What an optimal T2′ certificate looks like

Example 1: the methyl anion, in 6-31G*

The methyl anion (CH₃⁻, SMILES [CH3-]). Its nuclei are fixed at these points, in Å:
C 0 0.17 0
H2 −0.514 −0.339 −0.889
H3 1.027 −0.339 0
H4 −0.514 −0.339 0.889
We keep 8 electrons in 19 localized RHF/6-31G* orbitals, and freeze 2 core electrons. Filled in Hartree–Fock: 1 = sp(C), 2 = σ(C–H2), 3 = σ(C–H3), 4 = σ(C–H4). Empty: 5 = σ*(C–H2), 6 = σ*(C–H3), 7 = σ*(C–H4). Outer (empty, and beyond the valence shells): 8–16 = s, px, py, pz, dxy, dyz, dz², dxz, dx²−y² on C; 17 = s on H2; 18 = s on H3; 19 = s on H4.

H is the Hamiltonian in these orbitals, defined by its integrals rounded to doubles, and E₀ is its lowest singlet energy, in this finite basis and not the continuum. Energies are in millihartree, measured from the Hartree–Fock energy, rounded to −39.46540 hartree. Hartree–Fock means the solution that our iterations reach, which need not be the lowest. Bounds are proved, rounding errors included, and other numbers are only computed. The bounds are rounded outwards, and the windows between them come from the printed numbers. A solve can stop short of its optimum, usually by under 0.1 millihartree, so two solves of the same program can differ slightly.

A lower bound L comes from a semidefinite program that writes H − L as a sum of squares, plus terms that vanish at this electron number and spin. The P, Q and G conditions supply the squares O†O in which O is a sum of terms a_p a_q (P), of terms a†_p a†_q (Q), or of terms a†_p a_q and a constant (G). The T2′ condition supplies (C + u)†(C + u) + (C + v)(C + v)†, whose three-body parts cancel. Here C is a sum of cubic terms a†_p a_q a_r, and u and v are sums of single annihilators. We use the doublet part of T2′, in which C has spin ½ and is a sum of terms E_pq a_r, where E_pq = a†_p↑ a_q↑ + a†_p↓ a_q↓. The dual program minimizes the energy over one- and two-electron density matrices that give the vanishing terms a zero mean and no allowed square a negative one. No real state need have these relaxed density matrices. A square's mean is a quadratic form in its coefficients, so each condition says that this form's matrix has no negative eigenvalue. To write it, we normal-order the terms with respect to Hartree–Fock, and count distinct products of spin-orbital operators as orthonormal.

An upper bound comes from a trial state, for which we try two or more choices of orbitals and starting point, suggested by a rough solve with T2′, and keep the most promising. Apart from the bound, we compute the state's second-order perturbation correction, from a random sample of its terms if there are too many to sum. After the rough solve, each solve starts near the trial state's density matrices or from an earlier solution, so a relaxed value that hardly affects the lower bound can stay too close to the trial state's.

A selected-CI trial state of about 500,000 determinants in localized orbitals gives E₀ ≤ −158.4, and second-order perturbation theory would lower its energy by 0.14. P, Q and G give E₀ ≥ −191.2, so the window between the bounds is 32.8 wide. Adding T2′ gives E₀ ≥ −159.4, a window of 1.0.

Where the energy is. The pair energy of two occupied orbitals is the mean of the terms of H that move an electron from each into the empty orbitals.
pair (a selection) | in the trial state | relaxed, with P, Q and G | relaxed, with T2′ too
1,1: sp(C), sp(C) | −20.6 | −26.0 | −20.8
1,3: sp(C), σ(C–H3) | −13.1 | −14.7 | −13.2
2,4: σ(C–H2), σ(C–H4) | −9.5 | −11.6 | −9.6
3,3: σ(C–H3), σ(C–H3) | −22.0 | −27.4 | −22.2

Where the slack is. The certificate isn't unique, since a conserved quantity such as N̂ times an annihilator can be moved between C and u and v. We move all of those out of C, which makes its coefficients traceless. A block's weight is the sum of its squared coefficients, its rank counts its orthogonal squares that weigh over 1 millihartree, and its slack is the mean of its squares in the trial state. The slacks add up to the window, apart from rounding. A spin multiplet of squares counts once in the rank, and in full in the weight. With T2′, the ranks can depend on how many squares our solver starts with, and need not be what the optimum requires. With P, Q and G alone:
block | rank | weight | slack
singlet P | 125 | 21000 | 6.81
triplet P | 93 | 36000 | 5.51
singlet Q | 4 | 670 | 1.29
triplet Q | 0 | under 1 | 0.00
singlet G | 60 | 24000 | 13.27
triplet G | 37 | 11000 | 5.92
With T2′:
block | rank | weight | slack
singlet P | 50 | 4700 | 0.02
triplet P | 29 | 2700 | 0.01
singlet Q | 1 | 17 | 0.01
triplet Q | 0 | under 1 | 0.00
singlet G | 8 | 1200 | 0.12
triplet G | 4 | 14 | 0.00
T2′ | 20 | 35000 | 0.74

Dressed annihilators. The Hartree–Fock state is annihilated by a_s if s is empty and by a†_s if s is filled. So call a_s the leading term of s, in u if s is empty and in v if it is filled. Let Z be the Gram matrix of the T2′ squares' coefficients, shared equally between the two spins, and let W be its block on the leading terms. Column s of Z W⁻¹ defines a square τ_s with the coefficient 1 on the leading term of s and 0 on the other leading terms. Here W is nearly singular, so in forming the τ_s we don't count the leading term of 6. With no repulsion, W could be f − μ on the empty orbitals and μ − f on the filled ones, for the Fock matrix f and a Fermi level μ. The table compares them, for the valence orbitals and one outer orbital of each type. It then gives, in thousandths, the trial state's mean of the leading term's square alone (n_s or 1 − n_s, for one spin), its mean of τ_s, and the mean of τ_s at the relaxed density matrices of P, Q and G, where a negative value is a violation. We start the solver with each W_ss near |f_ss − μ|. We stop it once the bound has settled, so a W_ss that hardly affects the bound can still be well off its optimal value.
orbital (a selection) | f_ss | W_ss | leading term alone | τ_s | τ_s, relaxed
1 sp(C) | −45 | 194 | 19.6 | 0.28 | 4.3
2 σ(C–H2) | −303 | 455 | 18.2 | 0.11 | −6.1
3 σ(C–H3) | −303 | 455 | 18.2 | 0.11 | −6.1
4 σ(C–H4) | −303 | 455 | 18.2 | 0.11 | −6.1
5 σ*(C–H2) | 903 | 298 | 14.6 | 0.19 | −6.2
6 σ*(C–H3) | 903 | 297 | 14.6 | – | –
7 σ*(C–H4) | 903 | 298 | 14.6 | 0.19 | −6.2
8 outer s(C) | 1526 | 936 | 2.5 | 0.02 | −0.3
9 outer px(C) | 1115 | 562 | 2.2 | 0.02 | −0.5
12 outer dxy(C) | 2531 | 1851 | 1.9 | 0.01 | −0.7
17 outer s(H2) | 1203 | 640 | 2.4 | 0.06 | −1.2

Off the diagonal:
orbitals (a selection) | f_st | W_st
2,4 (occupied) | −108 | 94
1,3 (occupied) | −88 | 75
7,19 (empty) | 402 | 339
12,18 (empty) | −241 | −215
15,19 (empty) | −210 | −189
13,19 (empty) | −208 | −186

Double excitations. If the state has the amplitude t on the excitation i↑ j↓ → a↑ b↓, then to first order τ_a needs the term −t E_bj a_i and τ_i the term t E_jb a_a, in order to vanish on it. First-order perturbation theory with the diagonal of f gives t = −(ai|bj)/Δ, where Δ = f_aa + f_bb − f_ii − f_jj. The trial state's counterpart is ⟨a†_a↑ a†_b↓ a_j↓ a_i↑⟩.
i,j → a,b (a selection) | (ai|bj) | Δ | first-order t | trial state | coefficient in τ_a | in τ_i
1,1 → 5,5: sp(C), sp(C) → σ*(C–H2), σ*(C–H2) | 35 | 1896 | −0.018 | −0.029 | 0.040 | −0.037
1,1 → 8,8: sp(C), sp(C) → outer s(C), outer s(C) | 49 | 3142 | −0.016 | −0.019 | 0.020 | −0.005
1,1 → 8,10: sp(C), sp(C) → outer s(C), outer py(C) | 53 | 2764 | −0.019 | −0.025 | 0.027 | −0.003
1,1 → 10,10: sp(C), sp(C) → outer py(C), outer py(C) | 87 | 2386 | −0.036 | −0.047 | 0.049 | −0.035
1,2 → 10,11: sp(C), σ(C–H2) → outer py(C), outer pz(C) | −23 | 2611 | 0.009 | 0.009 | −0.011 | 0.007
1,3 → 6,6: sp(C), σ(C–H3) → σ*(C–H3), σ*(C–H3) | −7 | 2154 | 0.003 | 0.014 | – | 0.014
2,1 → 5,10: σ(C–H2), sp(C) → σ*(C–H2), outer py(C) | −48 | 2399 | 0.020 | 0.022 | −0.025 | 0.019
2,4 → 5,7: σ(C–H2), σ(C–H4) → σ*(C–H2), σ*(C–H4) | 40 | 2412 | −0.017 | −0.019 | 0.019 | −0.016
3,1 → 9,10: σ(C–H3), sp(C) → outer px(C), outer py(C) | 27 | 2611 | −0.010 | −0.010 | 0.013 | −0.010
3,3 → 6,6: σ(C–H3), σ(C–H3) → σ*(C–H3), σ*(C–H3) | 150 | 2412 | −0.062 | −0.087 | – | −0.081
3,3 → 9,9: σ(C–H3), σ(C–H3) → outer px(C), outer px(C) | 28 | 2836 | −0.010 | −0.010 | 0.012 | −0.011
3,3 → 9,18: σ(C–H3), σ(C–H3) → outer px(C), outer s(H3) | 18 | 2923 | −0.006 | −0.010 | 0.011 | −0.008
3,3 → 16,16: σ(C–H3), σ(C–H3) → outer dx²−y²(C), outer dx²−y²(C) | 52 | 5458 | −0.010 | −0.010 | 0.011 | −0.010
4,1 → 7,8: σ(C–H4), sp(C) → σ*(C–H4), outer s(C) | −27 | 2777 | 0.010 | 0.011 | −0.011 | 0.009
4,2 → 5,7: σ(C–H4), σ(C–H2) → σ*(C–H2), σ*(C–H4) | 13 | 2412 | −0.005 | −0.011 | 0.010 | −0.009
4,4 → 14,14: σ(C–H4), σ(C–H4) → outer dz²(C), outer dz²(C) | 49 | 5582 | −0.009 | −0.009 | 0.010 | −0.010
4,4 → 19,19: σ(C–H4), σ(C–H4) → outer s(H4), outer s(H4) | 86 | 3012 | −0.029 | −0.036 | 0.038 | −0.029

Other terms. These are the largest coefficients of E_pq a_r in some of the τ_s. Before each we give the integral (sr|pq), to which its product with a†_s contributes.

τ_7, led by σ*(C–H4):
p,q,r | (sr|pq) | coefficient
19,19,1: outer s(H4), outer s(H4), sp(C) | 33 | 0.09
4,4,1: σ(C–H4), σ(C–H4), sp(C) | 41 | 0.09
9,8,1: outer px(C), outer s(C), sp(C) | −15 | −0.08
3,3,1: σ(C–H3), σ(C–H3), sp(C) | −19 | −0.08
7,4,4: σ*(C–H4), σ(C–H4), σ(C–H4) | 150 | 0.08
18,18,1: outer s(H3), outer s(H3), sp(C) | −11 | −0.08
18,18,3: outer s(H3), outer s(H3), σ(C–H3) | 2 | 0.08
19,19,4: outer s(H4), outer s(H4), σ(C–H4) | −120 | −0.08

τ_11, led by outer pz(C):
p,q,r | (sr|pq) | coefficient
19,19,1: outer s(H4), outer s(H4), sp(C) | 11 | 0.02
17,17,1: outer s(H2), outer s(H2), sp(C) | −11 | −0.02
8,1,11: outer s(C), sp(C), outer pz(C) | −32 | 0.02
10,1,11: outer py(C), sp(C), outer pz(C) | −64 | 0.02
2,2,1: σ(C–H2), σ(C–H2), sp(C) | −6 | −0.02
4,4,1: σ(C–H4), σ(C–H4), sp(C) | 6 | 0.02
5,2,5: σ*(C–H2), σ(C–H2), σ*(C–H2) | 48 | 0.02
7,4,7: σ*(C–H4), σ(C–H4), σ*(C–H4) | −48 | −0.02

How the squares rebuild H. The term a†_s↑ a†_p↓ a_q↓ a_r↑ has the coefficient (sr|pq) in H. The T2′ squares supply it through products of a cubic term with a single operator from u or v, which can carry any of the four indices, and through products of two cubic terms. Up to rounding, the parts in each row add up to the integral.
integral (a selection) | value | single s | single r | single p | single q | two cubic terms | P | Q and G
(1,2|1,2) | 23 | 4 | 6 | 4 | 6 | −1 | 1 | 4
(1,2|1,5) | 21 | 7 | −1 | 7 | 6 | 1 | 0 | 0
(1,2|14,2) | 18 | 1 | 2 | 10 | 3 | 1 | 0 | 1
(1,10|1,10) | 87 | 6 | 27 | 6 | 27 | 6 | 3 | 12
(2,17|5,17) | −80 | −22 | −21 | 1 | −25 | 5 | −15 | −2
(3,6|3,6) | 150 | 36 | 27 | 36 | 27 | 5 | 10 | 11
(3,6|9,6) | −55 | −7 | −6 | −11 | −6 | −10 | −3 | −12
(7,19|7,19) | 81 | 1 | 8 | 1 | 8 | −9 | 73 | −1
(8,10|8,10) | 70 | 8 | 4 | 8 | 4 | 20 | 25 | 1

Example 2: the methyl anion with its C–H4 bond stretched to 1.80 Å, in 6-31G*

The definitions and methods carry over from above, with every symbol now referring to this example.

The methyl anion (CH₃⁻, SMILES [CH3-]), with its C–H4 bond stretched from 1.15 to 1.80 Å. Its nuclei are fixed at these points, in Å:
C −0.084 0.195 0
H2 −0.547 −0.36 0.889
H3 −0.547 −0.36 −0.889
H4 1.597 −0.449 0
We keep 8 electrons in 19 localized RHF/6-31G* orbitals, and freeze 2 core electrons. Filled in Hartree–Fock: 1 = sp(C), 2 = σ(C–H2), 3 = σ(C–H3), 4 = σ(C–H4). Empty: 5 = σ*(C–H2), 6 = σ*(C–H3), 7 = σ*(C–H4). Outer (empty, and beyond the valence shells): 8–16 = s, px, py, pz, dxy, dyz, dz², dxz, dx²−y² on C; 17 = s on H2; 18 = s on H3; 19 = s on H4.

Energies are in millihartree, measured from the Hartree–Fock energy, rounded to −39.39259 hartree.

A selected-CI trial state of about 500,000 determinants in natural orbitals gives E₀ ≤ −167.0, and second-order perturbation theory would lower its energy by 0.05. P, Q and G give E₀ ≥ −201.3, so the window between the bounds is 34.3 wide. Adding T2′ gives E₀ ≥ −168.1, a window of 1.1.

Where the energy is.
pair (a selection) | in the trial state | relaxed, with P, Q and G | relaxed, with T2′ too
1,1: sp(C), sp(C) | −23.7 | −30.5 | −23.9
1,3: sp(C), σ(C–H3) | −12.3 | −13.4 | −12.4
1,4: sp(C), σ(C–H4) | −10.2 | −11.6 | −10.2
2,2: σ(C–H2), σ(C–H2) | −22.8 | −29.0 | −23.0
2,3: σ(C–H2), σ(C–H3) | −10.0 | −12.4 | −10.1
4,4: σ(C–H4), σ(C–H4) | −29.2 | −31.9 | −29.3

Where the slack is. With P, Q and G alone:
block | rank | weight | slack
singlet P | 125 | 21000 | 6.59
triplet P | 93 | 35000 | 5.11
singlet Q | 6 | 730 | 1.81
triplet Q | 0 | under 1 | 0.00
singlet G | 62 | 23000 | 14.44
triplet G | 38 | 11000 | 6.26
With T2′:
block | rank | weight | slack
singlet P | 49 | 5200 | 0.03
triplet P | 27 | 2300 | 0.01
singlet Q | 1 | 43 | 0.02
triplet Q | 0 | under 1 | 0.00
singlet G | 8 | 1200 | 0.12
triplet G | 3 | 35 | 0.00
T2′ | 21 | 35000 | 0.85

Dressed annihilators. Here W is nearly singular, so in forming the τ_s we don't count the leading term of 7.
orbital (a selection) | f_ss | W_ss | leading term alone | τ_s | τ_s, relaxed
1 sp(C) | −136 | 149 | 25.0 | 0.64 | 5.2
2 σ(C–H2) | −367 | 389 | 18.8 | 0.15 | −6.5
3 σ(C–H3) | −367 | 389 | 18.8 | 0.15 | −6.5
4 σ(C–H4) | −106 | 206 | 54.8 | 0.28 | −8.8
5 σ*(C–H2) | 848 | 368 | 15.4 | 0.12 | −3.6
6 σ*(C–H3) | 848 | 368 | 15.4 | 0.12 | −3.6
7 σ*(C–H4) | 524 | 75 | 57.2 | – | –
8 outer s(C) | 1411 | 929 | 3.4 | 0.02 | −0.3
9 outer px(C) | 1124 | 647 | 2.4 | 0.02 | −0.6
12 outer dxy(C) | 2381 | 1809 | 1.8 | 0.01 | −0.7
17 outer s(H2) | 1163 | 706 | 2.5 | 0.02 | 0.1

Off the diagonal:
orbitals (a selection) | f_st | W_st
2,3 (occupied) | −122 | 105
1,3 (occupied) | −121 | 102
1,4 (occupied) | −68 | 54
2,4 (occupied) | −44 | 37
6,18 (empty) | 395 | 329
13,18 (empty) | 228 | 200
7,19 (empty) | 193 | 152
15,17 (empty) | −190 | −169

Double excitations.
i,j → a,b (a selection) | (ai|bj) | Δ | first-order t | trial state | coefficient in τ_a | in τ_i
1,1 → 6,6: sp(C), sp(C) → σ*(C–H3), σ*(C–H3) | 37 | 1968 | −0.019 | −0.030 | 0.031 | −0.038
1,1 → 7,7: sp(C), sp(C) → σ*(C–H4), σ*(C–H4) | 52 | 1320 | −0.039 | −0.061 | – | −0.101
1,1 → 8,10: sp(C), sp(C) → outer s(C), outer py(C) | 57 | 2786 | −0.020 | −0.026 | 0.028 | −0.004
1,1 → 10,10: sp(C), sp(C) → outer py(C), outer py(C) | 74 | 2478 | −0.030 | −0.039 | 0.041 | −0.024
1,2 → 5,5: sp(C), σ(C–H2) → σ*(C–H2), σ*(C–H2) | −9 | 2199 | 0.004 | 0.018 | −0.018 | 0.018
1,4 → 7,7: sp(C), σ(C–H4) → σ*(C–H4), σ*(C–H4) | −2 | 1290 | 0.002 | 0.037 | – | 0.030
1,4 → 8,7: sp(C), σ(C–H4) → outer s(C), σ*(C–H4) | −31 | 2177 | 0.014 | 0.016 | −0.015 | −0.001
2,2 → 7,7: σ(C–H2), σ(C–H2) → σ*(C–H4), σ*(C–H4) | 24 | 1782 | −0.013 | −0.012 | – | −0.018
2,4 → 5,7: σ(C–H2), σ(C–H4) → σ*(C–H2), σ*(C–H4) | 38 | 1845 | −0.021 | −0.023 | 0.023 | −0.017
2,4 → 7,5: σ(C–H2), σ(C–H4) → σ*(C–H4), σ*(C–H2) | 10 | 1845 | −0.005 | −0.014 | – | −0.010
3,1 → 6,8: σ(C–H3), sp(C) → σ*(C–H3), outer s(C) | −34 | 2762 | 0.012 | 0.014 | −0.013 | 0.011
3,1 → 6,10: σ(C–H3), sp(C) → σ*(C–H3), outer py(C) | −41 | 2454 | 0.017 | 0.017 | −0.019 | 0.015
3,2 → 6,5: σ(C–H3), σ(C–H2) → σ*(C–H3), σ*(C–H2) | 42 | 2430 | −0.017 | −0.019 | 0.019 | −0.016
3,3 → 6,6: σ(C–H3), σ(C–H3) → σ*(C–H3), σ*(C–H3) | 154 | 2430 | −0.063 | −0.088 | 0.080 | −0.082
3,3 → 18,18: σ(C–H3), σ(C–H3) → outer s(H3), outer s(H3) | 82 | 3060 | −0.027 | −0.034 | 0.037 | −0.026
4,1 → 7,9: σ(C–H4), sp(C) → σ*(C–H4), outer px(C) | −14 | 1890 | 0.007 | 0.015 | – | 0.012
4,1 → 7,10: σ(C–H4), sp(C) → σ*(C–H4), outer py(C) | −35 | 1869 | 0.019 | 0.018 | – | 0.020
4,4 → 7,7: σ(C–H4), σ(C–H4) → σ*(C–H4), σ*(C–H4) | 130 | 1260 | −0.103 | −0.185 | – | −0.189
4,4 → 7,9: σ(C–H4), σ(C–H4) → σ*(C–H4), outer px(C) | 1 | 1860 | −0.001 | −0.021 | – | −0.026
4,4 → 8,7: σ(C–H4), σ(C–H4) → outer s(C), σ*(C–H4) | 9 | 2147 | −0.004 | −0.012 | 0.003 | −0.007
4,4 → 19,19: σ(C–H4), σ(C–H4) → outer s(H4), outer s(H4) | 91 | 2840 | −0.032 | −0.028 | 0.040 | −0.014

Other terms.

τ_1, led by sp(C):
p,q,r | (sr|pq) | coefficient
10,8,1: outer py(C), outer s(C), sp(C) | 103 | −0.18
8,10,1: outer s(C), outer py(C), sp(C) | 103 | −0.16
19,19,7: outer s(H4), outer s(H4), σ*(C–H4) | 31 | −0.15
6,13,1: σ*(C–H3), outer dyz(C), sp(C) | −63 | 0.14
5,13,1: σ*(C–H2), outer dyz(C), sp(C) | 63 | −0.14
10,10,1: outer py(C), outer py(C), sp(C) | 473 | −0.13
7,12,1: σ*(C–H4), outer dxy(C), sp(C) | 71 | −0.13
1,1,1: sp(C), sp(C), sp(C) | 626 | −0.12

τ_3, led by σ(C–H3):
p,q,r | (sr|pq) | coefficient
18,18,3: outer s(H3), outer s(H3), σ(C–H3) | 507 | −0.21
18,18,6: outer s(H3), outer s(H3), σ*(C–H3) | −119 | 0.21
18,6,18: outer s(H3), σ*(C–H3), outer s(H3) | −79 | 0.18
6,13,3: σ*(C–H3), outer dyz(C), σ(C–H3) | 59 | −0.11
6,6,3: σ*(C–H3), σ*(C–H3), σ(C–H3) | 612 | −0.11
18,6,6: outer s(H3), σ*(C–H3), σ*(C–H3) | −41 | 0.10
6,18,3: σ*(C–H3), outer s(H3), σ(C–H3) | 122 | −0.10
3,3,6: σ(C–H3), σ(C–H3), σ*(C–H3) | −11 | 0.08

τ_9, led by outer px(C):
p,q,r | (sr|pq) | coefficient
19,19,4: outer s(H4), outer s(H4), σ(C–H4) | −35 | 0.07
9,7,7: outer px(C), σ*(C–H4), σ*(C–H4) | 79 | 0.04
7,4,7: σ*(C–H4), σ(C–H4), σ*(C–H4) | −66 | −0.03
5,2,7: σ*(C–H2), σ(C–H2), σ*(C–H4) | −53 | −0.03
6,3,7: σ*(C–H3), σ(C–H3), σ*(C–H4) | −53 | −0.03
10,1,7: outer py(C), sp(C), σ*(C–H4) | 49 | 0.03
17,17,7: outer s(H2), outer s(H2), σ*(C–H4) | −21 | 0.02
18,18,7: outer s(H3), outer s(H3), σ*(C–H4) | −21 | 0.02

How the squares rebuild H.
integral (a selection) | value | single s | single r | single p | single q | two cubic terms | P | Q and G
(1,2|8,11) | 18 | 8 | 5 | 0 | 2 | 3 | 0 | 1
(1,4|1,7) | 27 | 11 | −4 | 13 | 3 | 5 | 1 | −1
(1,4|1,12) | 25 | 2 | 0 | 1 | 19 | 1 | 0 | 1
(2,5|2,5) | 154 | 30 | 32 | 30 | 32 | 3 | 14 | 12
(3,18|6,18) | −79 | −17 | −23 | 1 | −27 | 4 | −15 | −2
(4,7|4,7) | 130 | 39 | 10 | 39 | 10 | 18 | 4 | 9
(4,19|7,19) | −75 | −8 | −32 | 0 | −27 | 2 | −9 | 0
(6,18|6,18) | 82 | −1 | 3 | −1 | 3 | −9 | 87 | 0
(7,9|7,9) | 79 | 0 | 28 | 0 | 28 | 7 | 11 | 7